Band minimum with Rashba spin–orbit coupling, in a square lattice with plane group p4

A spin-½ particle in the infinite plane has H = p² + 0.8 p₁σy − 0.8 p₂σx + V, where p₁ and p₂ are the components of −i∇ along ∇x and across it (on the side of ∇y), and

V = −1.5 C₁ + 0.8 C₂
C₁ = cos(2x + y) + cos(x − 2y)
C₂ = cos(2x − y) + cos(x + 2y)

Lengths are in units of a/2π and energies of (2πħ/a)²/2m, for a square of side a. Reciprocal vectors G = (h, j) have integer entries, and |G|² = h² + j². Bound its least energy E₁ over all Bloch vectors.

Bounds are rounded outwards (lower ones down, upper ones up), and squared distances are rounded up. Percentages come from the printed numbers.

Term by term V ≥ −(1.5×2 + 0.8×2) = −4.6, and subdividing the cell proves V ≥ v = −3.67. First bound E₀, the least energy of p² + V, whose eigenfunction is positive and so fully symmetric.

function | t = p² | mean square
f₁ = 1 | 0 | 1
f₂ = cos x cos y | 2 | 1/4
f₃ = cos 2x + cos 2y | 4 | 1
f₄ = cos(2x + y) + cos(x − 2y) | 5 | 1
f₅ = cos(2x − y) + cos(x + 2y) | 5 | 1
f₆ = cos(3x − y) + cos(x + 3y) | 10 | 1
f₇ = cos 4x + cos 4y | 16 | 1
f₈ = cos 3x cos 3y | 18 | 1/4
f₉ = cos(4x + 2y) + cos(2x − 4y) | 20 | 1

C₁f₁ = f₄
C₂f₁ = f₅
Vf₁ = −1.5 f₄ + 0.8 f₅
C₁f₄ = f₁ + f₆ + (1/2) f₉
C₂f₄ = f₂ + (1/2) f₃ + (1/2) f₇ + f₈
Vf₄ = −1.5 f₁ + 0.8 f₂ + 0.4 f₃ − 1.5 f₆ + 0.4 f₇ + 0.8 f₈ − 0.75 f₉

Orthogonal to f₁ and f₄, p² + V ≥ t + v ≥ 1 − 3.67 = −2.67. So E = −2.671 is a lower bound if the Schur complement of p² + V − E on f₁ and f₄ is nonnegative. Each other function lowers that by at most the product of its couplings over t + v − E, which leaves [[a, b], [b, c]], with
a = 2.671 − 0.64/4.001 ≥ 2.511
c = 7.671 − 0.16/1.001 − 0.16/3.001 − 2.25/9.001 − 0.16/15.001 − 0.16/17.001 − 0.5625/19.001 ≥ 7.1581
b = −1.5
As a > 0 and ac ≥ b², E₀ ≥ −2.671. From above, f₁ + u f₄ has energy (−3 u + 5 u²)/(1 + u²), and u = 0.28 gives E₀ ≤ −0.415. More functions give −0.5801 ≤ E₀ ≤ −0.5800.

Without V the least energy is min [p² − 0.8 |p|] = −0.16, so E₁ ≥ −3.830. Multiplying the minimizing spinor plane wave by that eigenfunction gives E₁ ≤ E₀ − 0.16 ≤ −0.740. Completing squares, H = (p₁ + 0.4σy)² + (p₂ − 0.4σx)² − 0.32 + V. A gauge field, even a matrix one, can't bring the kinetic energy below that of the spinor's modulus, so this diamagnetic inequality gives E₁ ≥ E₀ − 0.32 ≥ −0.901. Or give a share s of p² to the spin terms and the rest to V, and add the two parts' least energies. These rows include the best of s = 0.1, 0.2, …, 0.9:

s | spin part ≥ | lattice part ≥ | E₁ ≥
0.2 | −0.800 | −0.721 | −1.521
0.4 | −0.400 | −0.940 | −1.340
0.6 | −0.267 | −1.296 | −1.563

V's symmetries, with the spin turned to match, and time reversal leave 1/4 of the zone, a triangle with corners Γ = (0, 0), M = (1/2, 1/2) and M′ = (1/2, −1/2). Keep 354 spinor waves, and use H ≥ p² − 0.8 |p| − 3.67 on the rest, with |p| ≥ |G| − max |k|, in a Schur complement at energy 0.5, to get a lower matrix. Cut the domain into cells, and let μ be the lower matrix's least eigenvalue at k, which is at most the lowest band there. For any point c, μ − |k − c|² is concave in k, so its least value at the corners bounds the whole cell. With rounded entries, eight triangles give E₁ ≥ −0.812:

corners | μ there | c | squared distance to c | least difference
Γ, (1/4, 0), (1/4, −1/4) | −0.673, −0.765, −0.780 | (0.25, −0.16) | 0.089, 0.026, 0.009 | −0.791
Γ, (1/4, 1/4), (1/4, 0) | −0.673, −0.780, −0.765 | (0.25, 0.16) | 0.089, 0.009, 0.026 | −0.791
(1/4, −1/4), (1/2, −1/4), M′ | −0.780, −0.772, −0.730 | (0.36, −0.29) | 0.014, 0.022, 0.064 | −0.794
(1/4, −1/4), (1/2, 0), (1/2, −1/4) | −0.780, −0.778, −0.772 | (0.37, −0.13) | 0.029, 0.034, 0.032 | −0.812
(1/4, 0), (1/4, 1/4), (1/2, 0) | −0.765, −0.780, −0.778 | (0.37, 0.13) | 0.032, 0.029, 0.034 | −0.812
(1/4, 0), (1/2, 0), (1/4, −1/4) | −0.765, −0.778, −0.780 | (0.37, −0.13) | 0.032, 0.034, 0.029 | −0.812
(1/4, 1/4), (1/2, 1/4), (1/2, 0) | −0.780, −0.772, −0.778 | (0.37, 0.13) | 0.029, 0.032, 0.034 | −0.812
(1/4, 1/4), M, (1/2, 1/4) | −0.780, −0.730, −0.772 | (0.36, 0.29) | 0.014, 0.064, 0.022 | −0.794

Ritz's value at about (0.398, −0.117), found by the bisection below, gives E₁ ≤ −0.783286. The slack is the distance to the best upper bound, as a share of E₀ − E₁ ≈ 0.203. Now bisect the worst cell repeatedly, each half keeping its parent's bound if that is better. Here the corner values and distances aren't rounded.

method | E₁ ≥ | slack | time
diamagnetic | −0.901 | 58% | –
sharing, s = 0.4 | −1.340 | 274% | –
one triangle | −0.980 | 97% | 0.3 s
eight triangles | −0.810 | 13% | 2.6 s
30 triangles | −0.7883 | 2.5% | 7.2 s
120 triangles | −0.783319 | 0.016% | 27 s

So −0.783319 ≤ E₁ ≤ −0.783286. At Γ the band is at least −0.673, so the minimum isn't there. The spin terms gain between 1.26 and 1.28 times what they do without V. At other couplings:

spin–orbit terms times | E₀ − E₁ | without V | a near-best k
0.5 | [0.049, 0.050] | 0.040 | (0.20, −0.05)
1 | [0.203, 0.204] | 0.160 | (0.40, −0.12)
1.5 | [0.470, 0.472] | 0.360 | (0.44, 0.31)